One proton and six neutrons in the 0f7/2 shell with J = 0 and J = 1 pairing: bounds on the lowest I = 15/2, T = 5/2 level

One proton and six neutrons occupy one j = 7/2 orbit, a finite basis of 16 states, as in the simplest model of ⁴⁷Sc on a ⁴⁰Ca core. In MeV,
H = −n₀ − n₁,
where n_J counts the pairs of angular momentum J = 0, …, 7 (isospin 1 for even J, 0 for odd). Bound E, the lowest of the two levels with total spin I = 15/2 and isospin T = 5/2.

Bounds are rounded outwards (lower ones down, upper ones up), and the certificate's collected terms down. Gaps and percentages come from the printed numbers.

⟨H⟩ depends only on the mean n_J ≥ 0, so minimizing it under any conditions that every state obeys bounds E from below. There are 7·6/2 = 21 pairs, so E ≥ 21·(−1) = −21. Written as a sum over pairs, T² fixes Y = n₀ + n₂ + n₄ + n₆ at T(T + 1)/2 + 3·7·5/8 = 35/2. Likewise I² fixes X = 2 n₁ + 6 n₂ + 12 n₃ + 20 n₄ + 30 n₅ + 42 n₆ + 56 n₇ at I(I + 1) + 7·5·j(j + 1) = 255/4 + 2205/4 = 615. These sum rules give −7.53, at n₀ = 158/21, n₆ = 419/42 and n₇ = 7/2.

The square of the rank-k multipole operator (k = 2, …, 7) can't be negative. Recoupled into pairs, it is G_k = 7 + 2 Σ R_k(J) n_J ≥ 0, with R_k(J) = −8(−1)^J{7/2 7/2 J; 7/2 7/2 k} (a 6j symbol). The isovector one (k ≥ 1) is G′_k = 21 + 2 (Σ_(J even) − 3 Σ_(J odd)) R_k(J) n_J ≥ 0. The SO(5) quasi-spin Casimir gives n₀ = [(7 − v)(15 − v)/4 + t(t + 1) − 35/4]/8 at seniority v and reduced isospin t. State counting allows (v, t) = (3, 3/2) and (3, 1/2), with n₀ = 7/8 and 1/2, so 1/2 ≤ n₀ ≤ 7/8.

Of these 15 inequalities the minimum violates six. Each step imposes the violated one that raises the bound most. Only the closest runners-up are named, and bounds come from the unrounded minima.
1. G₃ = 7 − (462 n₀ + 286 n₁ + 22 n₂ − 186 n₃ − 202 n₄ + 6 n₅ + 238 n₆ − 98 n₇)/231 is −16.8 there. Imposing G₃ ≥ 0 gives E ≥ −3.87, at n₀ ≈ 3.87, n₄ ≈ 6.98, n₆ ≈ 6.65 and n₇ = 7/2. In its place, n₀ ≤ 7/8 would give −4.38, G₅ (which was −10) would give −5.62 and G₇ (which was −8.1) would give −6.97.
2. G₅ = 7 − (6006 n₀ + 286 n₁ − 3146 n₂ + 78 n₃ + 2678 n₄ − 2178 n₅ + 742 n₆ − 98 n₇)/3003 is −8.49 there. Imposing G₅ ≥ 0 gives E ≥ −2.37, at n₁ ≈ 2.37, n₂ ≈ 1.29, n₄ ≈ 6.45, n₆ ≈ 9.77 and n₇ ≈ 1.13. In its place, n₀ ≤ 7/8 would give −3.05, G₇ (which was −1.8) would give −3.72 and G′₁ (which was −3.7) would give −3.77.
3. G′₂ = 21 + (210 n₀ − 510 n₁ + 98 n₂ − 30 n₃ − 70 n₄ + 330 n₅ − 70 n₆ − 294 n₇)/105 is −3.28 there. Imposing G′₂ ≥ 0 gives E ≥ −2.36, at n₀ ≈ 0.5341, n₁ ≈ 1.822, n₂ ≈ 1.744, n₄ ≈ 6.017, n₆ ≈ 9.204 and n₇ ≈ 1.678. In its place, n₀ ≥ 1/2 would give −2.36.
Now all 15 hold. For a certificate, subtract the conditions with rounded multipliers, collect terms, and give all 21 pairs the lowest coefficient:
H ≥ H − 0.1984 G₃ − 0.182 G₅ − 0.003397 G′₂ − 0.4982 (Y − 35/2) − 0.01185 (X − 615)
≥ 13.2721 − 0.7442 n₀ − 0.7443 n₁ − 0.7443 n₂ − 0.2963 n₃ − 0.7442 n₄ − 0.4931 n₅ − 0.7443 n₆ − 0.7442 n₇
≥ 13.2721 − 21·0.7443 ≥ −2.36.
Leaving out one group at a time, the linear program falls to −4.24 without the odd-rank G_k and by just 0.0007 (before rounding) without the G′_k, and can spare seniority or the even-rank G_k.

Trial states in this sector bound E from above. One of greatest G₂, with n_J ≈ 0.88, 0.51, 2.71, 0.35, 5.33, 0.83, 8.59, 1.81, gives E ≤ −1.38. The best I = 15/2, T = 5/2 vector in 4 determinants (7 ms), with n_J ≈ 0.87, 0.53, 2.71, 0.27, 5.39, 0.88, 8.53, 1.82, gives E ≤ −1.39. The best vector's excess of 0.97 MeV over −2.36 comes from the certificate's terms (multiplier times value in the unrounded state), led by 0.182·1.83 for G₅ (34%), 0.1984·1.25 for G₃ (26%), 0.2512·0.881 for n₅ (23%), 0.448·0.272 for n₃ (13%) and 0.003397·11.0 for G′₂ (4%).

For O of the form a†a†a† (T1) or a†a†a (T2), the three-body terms of O†O + OO† ≥ 0 cancel, which leaves 37 matrix conditions on the n_J, of size ≤ 8. Step 3 violates 15, above all T2 at rank 3/2 and isospin 1/2. That one implies −37 n₀ − 101 n₁ + 93 n₂ + 61 n₃ − 8 n₄ + 140 n₅ − 20 n₆ − 26 n₇ ≥ 0, where step 3 has −317, and this cut alone gives −1.82. With all 37, a minimum (uncertified) has n_J ≈ 0.88, 0.65, 2.77, 0.09, 5.44, 0.78, 8.41, 1.97.
conditions | E ≥ | gap | time
sum rules | −7.53 | 614% | <1 ms
linear program | −2.36 | 97% | 1 ms
+ T1 | −1.99 | 60% | 20 ms
+ T2 | −1.53 | 14% | 50 ms
Gaps to the upper bound are shares of the 1 MeV spread of the pair energies. So −1.53 ≤ E ≤ −1.39 MeV, with the lower bound from the T2 row, whose own certificate isn't printed.

Adding ⟨H⟩ ≤ −1.39 and extremizing each n_J encloses its mean in the true lowest state.
J | linear program | + T1, T2
0 | 0.50 to 0.88 | 0.56 to 0.88
1 | 0.51 to 1.85 | 0.51 to 0.83
2 | 1.09 to 4.83 | 2.18 to 3.50
3 | 0.00 to 2.11 | 0.00 to 0.67
4 | 3.53 to 7.44 | 4.80 to 6.13
5 | 0.00 to 2.28 | 0.38 to 1.49
6 | 6.86 to 10.77 | 7.98 to 9.05
7 | 0.35 to 2.99 | 1.34 to 2.42
An average state of this isospin has n₁ = 7/24, so the lowest one has at least 1.7 times as many J = 1 pairs.